Casimir bounds for Mn₆ as a 6-site fragment of the face-centred cubic lattice

Sites 1, 3, 6 are Mn³⁺ (s = 2); sites 2, 4, 5 are Mn²⁺ (s = 5/2). H = Σ J Sᵢ·Sⱼ over 10 bonds (model values, cm⁻¹):
J = 10 on 1–2, 1–4, 1–5, 3–4, 4–6
J = −4 on 1–3, 3–6
J = 3 on 2–4, 2–5, 4–5
Bound E₀, the lowest of its 27,000 energies, by splitting H into solvable pieces.

Bounds are rounded outwards (lower ones down, upper ones up). Gaps, the slack and its shares come from the printed numbers.

If H is a sum of pieces, E₀ is at least the sum of their lowest eigenvalues. S(A) sums the spins on the sites A, so S(A)² = Σ s(s+1) + 2Σ Sᵢ·Sⱼ. Two such spins of sizes a and b, coupled to c (written a ⊗ b → c), have S(A)·S(B) = [c(c+1) − a(a+1) − b(b+1)]/2. Images are under (2 5).

Minimizing each bond, E₀ ≥ −5×10×2×(5/2 + 1) − 2×4×2×2 − 3×3×(5/2)×(5/2 + 1) = −460.75. That would need S₄·S(1,2,3,5,6) = −3×7 − 2×8.75 = −38.5, below its minimum −30.

A star is a site with some of its neighbours. A linear program shares the couplings among stars:
  3 S₄·S(1,2,3,6) ≥ −3×(5/2)×(17/2 + 1) = −71.25; likewise S₄·S(1,3,5,6)
  4 S₄·S(1,3,6) ≥ −4×(5/2)×(6 + 1) = −70
  8.5 S₁·S(2,5) ≥ −8.5×2×(5 + 1) = −102
  1.5 S₂·S(1,5) ≥ −1.5×(5/2)×(9/2 + 1) = −20.625; likewise S₅·S(1,2)
  −4 S₁·S₃ ≥ −4×2×2 = −16
  −4 S₃·S₆ ≥ −4×2×2 = −16
Pairs in several pieces get their full J: 8.5 + 1.5 = 10 on 1–2; 4 + 2×3 = 10 on 1–4, 3–4, 4–6; 2×1.5 = 3 on 2–5 (and pairs equivalent by symmetry). So E₀ ≥ −2×71.25 − 70 − 102 − 2×20.625 − 16 − 16 = −387.75. No weights do better: ⟨Sᵢ·Sⱼ⟩ = −6 on 1–2, 1–5; 4 on 1–3, 3–6; −5 on 1–4; −6.25 on 2–4, 4–5; −7.75 on 2–5; −7 on 3–4; −5.5 on 4–6 obeys all such inequalities at this energy. But it makes S(1,2,4,5)² = 32.25 + 2×(−2×6 − 5 − 2×6.25 − 7.75) = −42.25, below its minimum 0.75.

Adding triangles and tetrahedra:
  7 S₁·S(2,4,5) ≥ −7×2×(15/2 + 1) = −119
  1.5 S(1,2,4,5)² ≥ 1.5×(1/2)×(3/2) = 1.125
  10 S₄·S(3,6) ≥ −10×(5/2)×(4 + 1) = −125
  −4 S₁·S₃ ≥ −4×2×2 = −16
  −4 S₃·S₆ ≥ −4×2×2 = −16
Pairs in several pieces get their full J: 7 + 3 = 10 on 1–2, 1–4. Subtract the squares' s(s+1) terms, 1.5×6 + 4.5×8.75 = 48.375. So E₀ ≥ −119 + 1.125 − 125 − 16 − 16 − 48.375 = −323.25. Bicliques such as S(1,4)·S(2,3,5) gain nothing.

S(A)², S(B)² and S(A)·S(B) commute, so mixed pieces are solvable too, bonded or not:
  10 S₁·S(2,4,5) + 1.5 S(2,4,5)² is least at 2 ⊗ 13/2 → 9/2: 10×(−15) + 1.5×48.75 = −76.875
  10 S₄·S(3,6) − 2 S(3,6)² is least at 5/2 ⊗ 4 → 3/2: 10×(−12.5) − 2×20 = −165
  −4 S₁·S₃ ≥ −4×2×2 = −16
Subtract the squares' s(s+1) terms, −4×6 + 4.5×8.75 = 15.375. So E₀ ≥ −76.875 − 165 − 16 − 15.375 = −273.25.

Any state's mean energy bounds E₀ from above. A collinear state with 2, 4, 5 down frustrates 2–4, 2–5, 4–5 and gives −5×50 − 2×16 + 3×18.75 = −225.75. In a coupled state Sᵢ acts as gᵢS(A) (projection theorem), with g = 1 at first. Joining A to B adds the energy K times the product S(A)·S(B), where K = Σ J gᵢgⱼ over the bonds between them:
  Align S(1,3,6) to 6: g = 1/3, inner bonds −2×4×4 = −32.
  S₂ with S₅, 5/2 ⊗ 5/2 → 4: product (20 − 8.75 − 8.75)/2 = 1.25, K = 3, energy 3.75; g scales by 1/2 and 1/2.
  S(1,3,6) with S₄, 6 ⊗ 5/2 → 7/2: product (15.75 − 42 − 8.75)/2 = −17.5, K = 3×10×(1/3) = 10, energy −175; g scales by (42 − 17.5)/15.75 = 14/9 and −5/9.
  S(1,3,4,6) with S(2,5), 7/2 ⊗ 4 → 1/2: product (0.75 − 15.75 − 20)/2 = −17.5, K = 2×10×(1/2)×(14/27) + 2×3×(−5/9)×(1/2) = 95/27, energy −3325/54.
So E₀ ≤ −32 + 3.75 − 175 − 3325/54 < −264.82, with S = 1/2.

method | certified E₀ | relative gap to −268.20
10 bonds | ≥ −460.75 | 72%
+ 50 stars | ≥ −387.75 | 45%
+ 7 triangles and tetrahedra | ≥ −323.25 | 21%
+ 7 bicliques | ≥ −323.25 | 21%
3 pieces as above | ≥ −273.25 | 1.9%
SDP, ⟨O†O⟩ ≥ 0 for O linear in the spins (11 moments, <0.1 s) | ≥ −332.29 | 24%
SDP, O quadratic (87 moments, <0.1 s) | ≥ −268.35 | 0.056%
collinear | ≤ −225.75 | 16%
coupled | ≤ −264.82 | 1.3%
diagonalization (blocks ≤ 416, 0.2 s) | −268.21 to −268.20 | 0

Uncertified ⟨Sᵢ·Sⱼ⟩, averaged over images, in the ground state (coupled state in brackets): −4.80 (−4.54) on 1–2, 3.89 (4.00) on 1–3, −5.09 (−5.83) on 1–4, 4.67 (4.86) on 2–4, 1.25 (1.25) on 2–5, −6.03 (−5.83) on 3–4, 4.00 (4.00) on 3–6, −6.13 (−5.83) on 4–6. The last split's slack, −268.2 + 273.25 = 5.05, divides among its pieces by how far their means in that state (from unrounded correlations) exceed their minima:
piece | mean | minimum | share with images
10 S₄·S(3,6) − 2 S(3,6)² | −161.54 | −165 | 69%
10 S₁·S(2,4,5) + 1.5 S(2,4,5)² | −75.73 | −76.875 | 23%
−4 S₁·S₃ | −15.56 | −16 | 9%
Rounding makes the shares total 101%.

Diagonalization finds S = 1/2 for the ground state. It puts other total spins, led by 3/2, above −267.06, so at least 1.14 cm⁻¹ higher.